Three strictly correlated electrons in a dot of 12 squares

In the continuous plane, the density ρ is constant on unit squares, listed with their lowest corners: A (3,0) 0.05, B (3,1) 0.1, C (4,1) 0.1, D (0,2) 0.1, E (2,2) 0.3, F (3,2) 0.25, G (0,3) 0.15, H (1,3) 0.3, J (2,3) 0.75, K (3,3) 0.3, L (1,4) 0.25, M (2,4) 0.35. Pairs at distance d repel with w = 1/d. V is the least mean repulsion of any plan, a joint distribution of the 3 positions with density ρ.

Bounds on V are rounded outwards (lower ones down, upper ones up). Gaps come from the printed numbers.

With ∫rρ = (7.35, 9.9) and ∫r²ρ = 56.20, the mean d² of a pair is at most (56.20 − 152.03/3) ≈ 5.52, which would need a fixed centre of mass. As w is falling and convex in d², V ≥ 1.276.

A plan on cell centres becomes a continuous one, with the same distances, when all particles slide together across their cells. This one gives V ≤ 1.794:
probability | cells | d² | repulsion, rounded
0.05 | AJM | 10, 17, 1 | 0.3162 + 0.2425 + 1.0000 = 1.5587
0.1 | BJM | 5, 10, 1 | 0.4472 + 0.3162 + 1.0000 = 1.7634
0.1 | CHJ | 13, 8, 1 | 0.2774 + 0.3536 + 1.0000 = 1.6310
0.1 | DJK | 5, 10, 1 | 0.4472 + 0.3162 + 1.0000 = 1.7634
0.05 | EHK | 2, 2, 4 | 0.7071 + 0.7071 + 0.5000 = 1.9142
0.15 | EHM | 2, 4, 2 | 0.7071 + 0.5000 + 0.7071 = 1.9142
0.05 | EJL | 1, 5, 2 | 1.0000 + 0.4472 + 0.7071 = 2.1543
0.05 | EKM | 2, 4, 2 | 0.7071 + 0.5000 + 0.7071 = 1.9142
0.05 | FGJ | 10, 2, 4 | 0.3162 + 0.7071 + 0.5000 = 1.5233
0.2 | FJL | 2, 8, 2 | 0.7071 + 0.3536 + 0.7071 = 1.7678
0.1 | GJK | 4, 9, 1 | 0.5000 + 0.3333 + 1.0000 = 1.8333

For a lower bound, take any plan and round each coordinate up or down at random, independently and without bias, to a mesh of spacing h. That adds a variance of h²/6 on average, so if w″ ≤ κ the repulsion rises by at most κh²/6 for each pair and axis, or κh² in all. Lowering 1/d to (3c² − d²)/(2c³) for d < c makes κ = 2/c³. Whatever the plan, each cell's weight goes equally to its corners, giving node occupations m. So for any potential u on the nodes, the rounded plan costs at least the mesh bound, Σmu + min(repulsion − Σu), minimized over all their configurations. For h = 1 and c = 2.1, with an optimal u rounded:
y = 0, x = 3, 4: m = 0.0125, 0.0125; u = 0.046, 0
y = 1, x = 3, 4, 5: m = 0.0375, 0.0625, 0.025; u = 0.223, 0.13, 0.012
y = 2, x = 0, 1, 2, 3, 4, 5: m = 0.025, 0.025, 0.075, 0.1625, 0.1125, 0.025; u = 0.155, 0.342, 0.518, 0.48, 0.3, 0.093
y = 3, x = 0, 1, 2, 3, 4: m = 0.0625, 0.1375, 0.3375, 0.4, 0.1375; u = 0.223, 0.519, 0.736, 0.696, 0.442
y = 4, x = 0, 1, 2, 3, 4: m = 0.0375, 0.175, 0.4125, 0.35, 0.075; u = 0.223, 0.48, 0.696, 0.661, 0.406
y = 5, x = 1, 2, 3: m = 0.0625, 0.15, 0.0875; u = 0.3, 0.443, 0.405
Rounded down, Σmu is 1.6174 and the minimum is −0.2712, with particles at (5, 2), (2, 3) and (2, 4).

Finer meshes, with upper bounds from sliding plans across cells of side h (the best of which stands for V in gap/V), give
h | nodes | c | mesh bound | κh², rounded up | V ≥ | V ≤ | gap/V | time
1 | 24 | 2.1 | 1.346 | 0.216 | 1.130 | 1.794 | 42% | 0.02 s
1/2 | 71 | 1.7 | 1.475 | 0.102 | 1.373 | 1.600 | 14% | 0.07 s
1/3 | 142 | 1.6 | 1.506 | 0.055 | 1.451 | 1.579 | 8.2% | 0.4 s
1/4 | 237 | 1.5 | 1.528 | 0.038 | 1.490 | 1.571 | 5.2% | 1 s
1/6 | 499 | 1.5 | 1.531 | 0.017 | 1.514 | 1.566 | 3.3% | 11 s

Averages over the finest plan (uncertified):
one electron in | the others' centre | nearest neighbour
A, around (3.5, 0.5) | (2.3, 3.6) | 3.0
B, around (3.5, 1.5) | (2.2, 3.8) | 2.2
C, around (4.5, 1.5) | (2.3, 3.7) | 2.6
D, around (0.5, 2.5) | (2.7, 3.5) | 2.2
E, around (2.5, 2.5) | (2.2, 3.9) | 1.5
F, around (3.5, 2.5) | (1.9, 3.8) | 1.7
G, around (0.5, 3.5) | (2.8, 3.3) | 2.1
H, around (1.5, 3.5) | (3.0, 3.0) | 1.5
J, around (2.5, 3.5) | (2.5, 3.1) | 1.5
K, around (3.5, 3.5) | (1.9, 3.3) | 1.5
L, around (1.5, 4.5) | (3.0, 2.9) | 1.7
M, around (2.5, 4.5) | (2.5, 2.9) | 1.5